Rotating before bounding: six Majorana fermions with four couplings

The γᵢ are Hermitian, with γᵢγⱼ + γⱼγᵢ = 2δᵢⱼ, and act on 8 states, of both fermion parities. A string is a Hermitian product such as iγ₁γ₂, and squares to 1. Enclose the lowest eigenvalue E₀ of
  (a) H = 2iγ₁γ₂ − γ₁γ₂γ₃γ₆ + 2γ₁γ₂γ₄γ₆ + 3γ₁γ₄γ₅γ₆
  (b) H = −3iγ₁γ₂ + 3γ₁γ₂γ₃γ₆ − 3γ₁γ₂γ₄γ₆ + 4γ₁γ₄γ₅γ₆

Bounds, including intermediate ones, are rounded outwards (lower ones down, upper ones up). Percentages come from the rounded numbers as printed.

(a) A sum Σ aP of mutually anticommuting strings squares to Σ a², so it is at least −√(Σ a²). Splitting the terms into such groups,
  2iγ₁γ₂ + 3γ₁γ₄γ₅γ₆ ≥ −√(4 + 9) = −√13
  −γ₁γ₂γ₃γ₆ + 2γ₁γ₂γ₄γ₆ ≥ −√(1 + 4) = −√5
and E₀ ≥ −√5 − √13 ≥ −5.8417.

A unitary U = exp(iθG/2) keeps the spectrum but changes this bound, so G and θ can be chosen to improve it. A string P that anticommutes with G becomes U†PU = cP + i·sPG, where c = cos θ and s = sin θ. G = iγ₂γ₅ with c = 0.6, s = −0.8 sends
  2iγ₁γ₂ → (6i/5)γ₁γ₂ + (8i/5)γ₁γ₅, −γ₁γ₂γ₃γ₆ → −0.6γ₁γ₂γ₃γ₆ + 0.8γ₁γ₃γ₅γ₆, 2γ₁γ₂γ₄γ₆ → 1.2γ₁γ₂γ₄γ₆ − 1.6γ₁γ₄γ₅γ₆, 3γ₁γ₄γ₅γ₆ → 1.8γ₁γ₄γ₅γ₆ + 2.4γ₁γ₂γ₄γ₆
and gives H′ = (6i/5)γ₁γ₂ + (8i/5)γ₁γ₅ − 0.6γ₁γ₂γ₃γ₆ + 0.8γ₁γ₃γ₅γ₆ + 3.6γ₁γ₂γ₄γ₆ + 0.2γ₁γ₄γ₅γ₆.

Grouping again,
  (6i/5)γ₁γ₂ + 0.8γ₁γ₃γ₅γ₆ + 0.2γ₁γ₄γ₅γ₆ ≥ −1.457
  (8i/5)γ₁γ₅ − 0.6γ₁γ₂γ₃γ₆ + 3.6γ₁γ₂γ₄γ₆ ≥ −3.985
so E₀ ≥ −5.442.

For an upper bound, use the original H and start from the uniform mixture with γ₁γ₂γ₃γ₆ = 1, γ₁γ₄γ₅γ₆ = −1. Apply U in turn for
  G = γ₂γ₄γ₅γ₆, c₁ = 4/5, s₁ = −3/5
  G = iγ₃γ₄, c₂ = 15/17, s₂ = −8/17
Only products of the fixed strings have nonzero means in the starting state, so ⟨iγ₁γ₂⟩ = s₁ = −3/5, ⟨γ₁γ₂γ₃γ₆⟩ = c₂ = 15/17, ⟨γ₁γ₂γ₄γ₆⟩ = s₂ = −8/17, ⟨γ₁γ₄γ₅γ₆⟩ = −c₁c₂ = −12/17. This gives ⟨H⟩ = 2·(−3/5) − 15/17 + 2·(−8/17) + 3·(−12/17) = −437/85 ≤ −5.1411.

Hence −5.442 ≤ E₀ ≤ −5.1411, a gap of 5.9% of the trial energy's depth below the spectrum's mean (at 0). Numerically (uncertified) E₀ ≈ −5.3638, so the upper bound has 74% of the slack.

(b) Grouping the terms,
  −3iγ₁γ₂ + 4γ₁γ₄γ₅γ₆ ≥ −√(9 + 16) = −5
  3γ₁γ₂γ₃γ₆ − 3γ₁γ₂γ₄γ₆ ≥ −√(9 + 9) = −3√2
and E₀ ≥ −5 − 3√2 ≥ −9.2427.

G = iγ₂γ₅ with c = 0.6, s = 0.8 sends
  −3iγ₁γ₂ → −(9i/5)γ₁γ₂ + (12i/5)γ₁γ₅, 3γ₁γ₂γ₃γ₆ → 1.8γ₁γ₂γ₃γ₆ + 2.4γ₁γ₃γ₅γ₆, −3γ₁γ₂γ₄γ₆ → −1.8γ₁γ₂γ₄γ₆ − 2.4γ₁γ₄γ₅γ₆, 4γ₁γ₄γ₅γ₆ → 2.4γ₁γ₄γ₅γ₆ − 3.2γ₁γ₂γ₄γ₆
and gives H′ = −(9i/5)γ₁γ₂ + (12i/5)γ₁γ₅ + 1.8γ₁γ₂γ₃γ₆ + 2.4γ₁γ₃γ₅γ₆ − 5γ₁γ₂γ₄γ₆.

Grouping again,
  −(9i/5)γ₁γ₂ + 2.4γ₁γ₃γ₅γ₆ ≥ −3
  (12i/5)γ₁γ₅ + 1.8γ₁γ₂γ₃γ₆ − 5γ₁γ₂γ₄γ₆ ≥ −5.831
so E₀ ≥ −8.831.

For an upper bound, use the original H and start from the uniform mixture with iγ₁γ₂ = iγ₃γ₆ = 1. Apply U in turn for
  G = γ₂γ₄γ₅γ₆, c₁ = 3/5, s₁ = −4/5
  G = iγ₃γ₄, c₂ = 15/17, s₂ = −8/17
Then ⟨iγ₁γ₂⟩ = c₁ = 3/5, ⟨γ₁γ₂γ₃γ₆⟩ = −c₂ = −15/17, ⟨γ₁γ₂γ₄γ₆⟩ = −s₂ = 8/17, ⟨γ₁γ₄γ₅γ₆⟩ = s₁c₂ = −12/17. This gives ⟨H⟩ = −3·(3/5) + 3·(−15/17) − 3·(8/17) + 4·(−12/17) = −738/85 ≤ −8.6823.

Hence −8.831 ≤ E₀ ≤ −8.6823, a gap of 1.7% of the trial energy's depth below the spectrum's mean (at 0). Numerically E₀ ≈ −8.83095, so the upper bound has over 99% of the slack.